Lowest level of a polyomino of 13 squares with repulsive and attractive walls

· A · · ·
· B C D E
F G H · ·
I J K · ·
· · L M ·

In the union of these 13 unit squares, a particle has the energy ∫|∇ψ|² + ∮αψ², so that ∂ψ/∂n + αψ = 0 on the boundary. Here α = −1.5 along the left of L, the top of CDE and the right of M; and α = 0.5 on every other wall. Bound the lowest eigenvalue λ, in the continuum, and decide its sign. How does λ respond to a change of one wall?

Bounds are rounded outwards (lower ones down, upper ones up). Gaps come from the printed numbers.

A constant ψ gives λ ≤ (0.5×17 − 1.5×5)/13 = 1/13. Along a straight run of squares, the energy per unit probability is at least the lowest level of an interval with the same length and end coefficients.

direction | runs | length | α at the ends | level ≥
along x | A | 1 | 0.5, 0.5 | 0.921
along x | BCDE | 4 | 0.5, 0.5 | 0.185
along x | FGH, IJK | 3 | 0.5, 0.5 | 0.264
along x | LM | 2 | −1.5, −1.5 | −2.631
along y | ABGJ | 4 | 0.5, 0.5 | 0.185
along y | CHKL | 4 | −1.5, 0.5 | −2.251
along y | D, E | 1 | −1.5, 0.5 | −2.462
along y | FI | 2 | 0.5, 0.5 | 0.426
along y | M | 1 | 0.5, 0.5 | 0.921

No square's two runs are cheaper than L's, so slicing gives λ ≥ −4.882.

From above, try a piecewise bilinear ψ with these corner values:

 ·  1  0  ·  ·  ·
 ·  0  3 15 20 16
 0  0  2  3  6  5
 0  0  0  0  ·  ·
 0  0  0  0  0  ·
 ·  ·  0  0  0  ·

Summed over A to M, ∫|∇ψ|² = (28 + 40 + 628 + 1114 + 984 + 0 + 16 + 40 + 0 + 0 + 0 + 0 + 0)/6 = 475 and ∫ψ² = (46 + 76 + 1474 + 4912 + 5460 + 0 + 16 + 76 + 0 + 0 + 0 + 0 + 0)/36 = 335. The integral of ψ² is 2180/3 where α = −1.5 and 535/3 where α = 0.5. So λ ≤ −631/402 ≤ −1.569.

Hersch's method gives each shared edge its own number p, and adds p∫ψ² over that edge to the energy on one side and −p∫ψ² on the other, which changes nothing in total. Each square then separates into intervals with these Robin coefficients at their ends (α at walls), and λ is at least the lowest square's level. The table gives each interval's two coefficients and its ground state, with rounded constants and coordinates measured within the square, and adds up the exact levels, each rounded down.

square | x ends: ground state | y ends: ground state | level ≥
A | (0.5, 0.5): cos(0.960x − 0.48) | (−1.65, 0.5): cosh(1.71(1−y) + 0.30) | 0.921 − 2.925 = −2.004
B | (0.5, −2.05): cosh(2.09x + 0.24) | (1.36, 1.65): cos(1.54y − 0.72) | −4.364 + 2.377 = −1.987
C | (2.05, −0.57): sin(0.456x + 0.22) | (1.75, −1.5): sinh(1.49y + 1.3) | 0.207 − 2.214 = −2.007
D | (0.57, −0.02): cos(0.673x − 0.70) | (0.5, −1.5): cosh(1.57y + 0.33) | 0.452 − 2.462 = −2.010
E | (0.02, 0.5): cos(0.671x − 0.030) | (0.5, −1.5): cosh(1.57y + 0.33) | 0.449 − 2.462 = −2.013
F | (0.5, −1.77): cosh(1.82x + 0.28) | (1.06, 0.5): cos(1.15y − 0.74) | −3.325 + 1.328 = −1.997
G | (1.77, −0.71): sinh(0.382x + 0.22) | (1.37, −1.36): sinh(1.36y + 2.8) | −0.146 − 1.848 = −1.994
H | (0.71, 0.5): cos(1.04x − 0.60) | (1.56, −1.75): cosh(1.76y + 1.4) | 1.089 − 3.085 = −1.996
I | (0.5, −0.75): cosh(0.824x + 0.70) | (0.5, −1.06): cosh(1.15y + 0.47) | −0.680 − 1.317 = −1.997
J | (0.75, −0.37): sin(0.302x + 0.38) | (0.5, −1.37): cosh(1.45y + 0.36) | 0.090 − 2.091 = −2.001
K | (0.37, 0.5): cos(0.898x − 0.39) | (−0.01, −1.56): cosh(1.67y − 0.0060) | 0.807 − 2.806 = −1.999
L | (−1.5, 0.58): cosh(1.56(1−x) + 0.39) | (0.5, 0.01): cos(0.662y − 0.65) | −2.440 + 0.438 = −2.002
M | (−0.58, −1.5): cosh(1.71x − 0.35) | (0.5, 0.5): cos(0.960y − 0.48) | −2.931 + 0.921 = −2.010

Hence λ ≥ −2.013, set by E. Subdividing tightens this. Each row below uses the optimal p on its grid for the lower bound, and Rayleigh–Ritz with piecewise biquadratic functions for the upper one. The best trial state's kinetic energy is 2.13. Graded parts grow as 1:3:5:… from both ends.

parts per side | numbers p | functions | lower | upper | gap/kinetic energy | time
1 | 15 | 75 | −2.009 | −1.964 | 2.1% | 6 ms
2 equal | 82 | 253 | −1.998 | −1.980 | 0.85% | 10 ms
4 graded | 372 | 921 | −1.9888 | −1.9843 | 0.21% | 30 ms
8 graded | 1576 | 3505 | −1.9862 | −1.9850 | 0.056% | 0.1 s
16 graded | 6480 | 13665 | −1.98546 | −1.98517 | 0.014% | 0.4 s

The attraction pulls λ below zero, which the bilinear trial state is the first to prove.

With a single wall changed, the same two methods give these enclosures of λ, for seven of the 14 walls.

wall | α | lower | upper
left of L | −1.5 → 0 | −1.986 | −1.985
top of CDE | −1.5 → 0 | −1.419 | −1.417
right of M | −1.5 → 0 | −1.986 | −1.985
left of AB | 0.5 → 0 | −1.987 | −1.986
bottom of DE | 0.5 → 0 | −2.128 | −2.126
top of A | 0.5 → 0 | −1.986 | −1.985
bottom of LM | 0.5 → 0 | −1.986 | −1.985